Weighted clusters for a compass-type model on the kagome lattice with centred hexagons, K = (−1, −1)

Spins 1/2 with Pauli matrices σ = (X, Y, Z) sit on the infinite kagome lattice with centred hexagons. Its 2D cell has four sites (A1 to A3, B), and A2(0,1) is A2 shifted by (0,1) cells. Each cell's twelve bonds form two symmetry classes:
class 1, K₁ = −1: x-bonds A1–A2, A1–A3, A2–A3; y-bonds A1–A2(0,1), A1–A3(−1,1), A2–A3(−1,0) (making a connected net)
class 2, K₂ = −1: x-bonds A1–B(−1,0), A2–B(0,−1), A3–B; y-bonds A1–B, A2–B(−1,0), A3–B(0,−1) (spokes, making a connected net)
H = Σ K σᵞᵢσᵞⱼ counts each bond once. Here γ is the bond's own axis. Bound the ground-state energy per site, e.

Bounds are rounded outwards (lower ones down, upper ones up), and a tiny safety margin can shift even round values. Unless stated otherwise, gaps and percentages come from the printed numbers.

Let k₁, k₂ be the means of ⟨σᵞσᵞ⟩ over each class. Then e = −1.5 k₁ − 1.5 k₂. A symmetry that permutes the bonds' axes permutes X, Y and Z with them, by a rotation that includes time reversal if the permutation is odd. A site's half of its bonds splits by axis into anticommuting sums, with norms (1.5, 1.5) at A1 and (1.5, 1.5) at B. Their squares add, so e ≥ −(3/4)√(1.5² + 1.5²) − (1/4)√(1.5² + 1.5²) ≥ −2.1214.

Any state bounds e from above. These repeat a unit along the given cell vectors, perhaps with commuting or disjoint gates on top, so that interval arithmetic can evaluate them on the infinite lattice.
optimized unit | repeated by | e ≤
four unentangled spins | (1,0) (0,1) | −1.5 + 10⁻⁶
four spins with 12 commuting gates exp(−iθSᶻSᶻ), one a bond, in local axes | (1,0) (0,1) | −1.6365
one 16-site cluster | (2,0) (0,2) | −1.5924
one 16-site cluster joined by three 4-site gates | (2,−2) (1,1) | −1.6424

For Anderson's cluster bound, spread one cell's total couplings, −6 for k₁ and −6 for k₂, over the matching terms in a cluster, to make an operator W. Averaged over its symmetry copies, ⟨W⟩ = 4e in the ground state, so e ≥ λ/4 for its lowest eigenvalue λ. The weights can be tuned, and other terms added with weights that cancel over equivalent places, since neither changes that average. These are six of 48 clusters tried with tuned weights, each the best trade-off of bound and simplicity in its size range, except IV, picked as a weaker contrast:
I, B with four of its six neighbours: B, A2(0,1), A3(0,1), A1, A3
II, B with its six neighbours: B, A1, A3, A1(1,0), A2(1,0), A2(0,1), A3(0,1)
III, B with its six neighbours and two further sites: B, A2(0,1), A3(0,1), A1, A3, A2(1,0), A1(1,0), A1(0,1), A1(1,−1)
IV, a class-1 triangle with six of its nine neighbours: A1, A2, A3, B, B(−1,0), B(0,−1), A1(0,−1), A2(1,0), A3(−1,1)
V, a class-2 bond with its eight neighbours and one further site: A1, B(−1,0), A2, A3(−1,1), A2(−1,1), A3(−1,0), A1(−1,0), A2(0,1), A3, B, A2(1,0)
VI, a class-1 triangle with its nine neighbours: A1, A2, A3, B, B(−1,0), B(0,−1), A1(0,−1), A2(1,0), A3(−1,1), A2(0,1), A3(−1,0), A1(1,−1)

The table has certified lower bounds on e, with the number of free weights in brackets. The gap is from a row's best bound to the best trial state's energy, relative to that energy's magnitude, 1.6424.
cluster | sites | bonds by class | equal weights | tuned weights | added pair terms | added four-site terms | gap | seconds
I | 5 | 3+4 | −1.9732 | −1.9007 (5) | −1.8574 (19) | −1.8501 (40) | 13% | 0.1
II | 7 | 6+6 | −1.7883 | none free | none free | none free | 8.9% | <0.1
III | 9 | 10+6 | −1.8612 | −1.7683 (6) | −1.7424 (30) | not run | 6.1% | 1
IV | 9 | 6+9 | −1.9686 | −1.8327 (3) | −1.7447 (14) | not run | 6.2% | 0.8
V | 11 | 11+10 | −1.8007 | −1.7526 (19) | −1.7003 (122)* | not run | 3.5% | 44
VI | 12 | 12+12 | −2.0026 | −1.7480 (6) | −1.7018 (31) | not run | 3.6% | 11
A * marks a search that stopped early. On V, tuned weights close 30% of the gap from −1.8007 and added pair terms 33%.

Number the sites of VI from 1 to 12. Each row's terms share its weight evenly.
for | terms | equal weight | mean in a ground state of that W | tuned weight
k₁ | 1–2, 1–3, 2–3 | −1.5 | 0.244 | −2.9
k₁ | 1–9, 2–7, 3–8 | −1.5 | 0.925 | −1.8
k₁ | 1–10, 2–11, 3–12 | −1.5 | 0.897 | −2
k₁ | 7–11, 8–12, 9–10 | −1.5 | 0.963 | 0.7
k₂ | 1–4, 2–5, 3–6 | −1.5 | 0.878 | −2.8
k₂ | 1–5, 2–6, 3–4 | −1.5 | 0.233 | −2.5
k₂ | 4–8, 5–9, 6–7 | −1.5 | 0.936 | −0.1
k₂ | 4–10, 5–11, 6–12 | −1.5 | 0.264 | −0.6
Equal weights let k₁ be 0.244 on 1–2 but 0.963 on the equivalent 7–11. Tuning gives these two terms the weights −0.97 and 0.23, and both means become 0.580 in a mixture of the tuned W's lowest states. With these rounded weights, interval Cholesky factorization proves W ≥ −6.9924, so e ≥ −1.7481. The table's −1.7480 comes from a separate certificate, with the weights tuned to seven decimals.

That optimum still tells apart operators that the lattice makes equivalent. Added terms equalize the sets (a), (b) and (c) in turn, each the best of up to four tried, using seven of the 25 further free weights.
set | added terms | mean just before its turn | weight
(a) | X₁X₄, X₂X₅, X₃X₆ | 0.599 | 0.4
(a) | Y₁Y₅, Y₂Y₆, Y₃Y₄ | 0.491 | −0.7
(a) | X₆X₇, X₄X₈, X₅X₉ | 0.000 | −0.3
(a) | Y₄Y₁₀, Y₅Y₁₁, Y₆Y₁₂ | 0.623 | 0.6
(b) | X₁X₆, X₂X₄, X₃X₅ | 0.496 | −0.4
(b) | Y₅Y₇, Y₆Y₈, Y₄Y₉ | 0.558 | 0.5
(b) | Y₅Y₁₀, Y₆Y₁₁, Y₄Y₁₂ | 0.510 | −0.1
(c) | Y₁Y₆, Y₂Y₄, Y₃Y₅ | 0.467 | −0.1
(c) | X₅X₇, X₆X₈, X₄X₉ | 0.466 | −0.1
(c) | X₅X₁₀, X₆X₁₁, X₄X₁₂ | 0.511 | 0.2
The eight earlier weights are now −3, −1.5, −1.8, 0.3, −3, −1.8, −0.2, −1. With this rounding, W ≥ −6.8423, so e ≥ −1.7106, a gain of 0.0375. With unrounded weights, the three steps bring 87.3%, 9.4% and 3.3% of the gain. The table's −1.7018 comes from a separate certificate, with all 31 free weights tuned to seven decimals.

The best lower bound is the table's entry for V with added pair terms, whose certificate isn't printed. So −1.7003 ≤ e ≤ −1.6424, which is 0.1424 to 0.2003 below the unentangled state's −1.5. Diagonalizing 16 sites with periods (2,−2) (1,1) gives an uncertified −1.6696.
uncertified mean | optimum of cluster V | best trial state | difference × coefficient in e
k₁ | 0.5778 | 0.5564 | 0.0321
k₂ | 0.5556 | 0.5386 | 0.0255
The last column adds up to 0.0576, which differs from cluster V's gap of 0.0579 as its optimum's means are only approximate.

Retuning cluster V, without added terms, at other values of K₂ gives these bounds, beside its uncertified means:
K₂ | e ≥ | k₁ | k₂
−1.75 | −2.4108 | 0.57 | 0.59
−1.5 | −2.1893 | 0.58 | 0.59
−1.25 | −1.9698 | 0.58 | 0.58
−0.75 | −1.5382 | 0.60 | 0.57
−0.5 | −1.3278 | 0.61 | 0.55
0 | −0.9422 | 0.63 | −0.0002
Used as a trial state at another K₂, the original ground state has energy e + (1.5 k₂)(K₂ + 1), which can't be below that row's bound. Since e ≤ −1.6424, K₂ = 0 gives k₂ ≥ (−0.9422 + 1.6424)/1.5 ≥ 0.466 and K₂ = −1.75 gives k₂ ≤ (−2.4108 + 1.6424)/(−1.125) ≤ 0.684.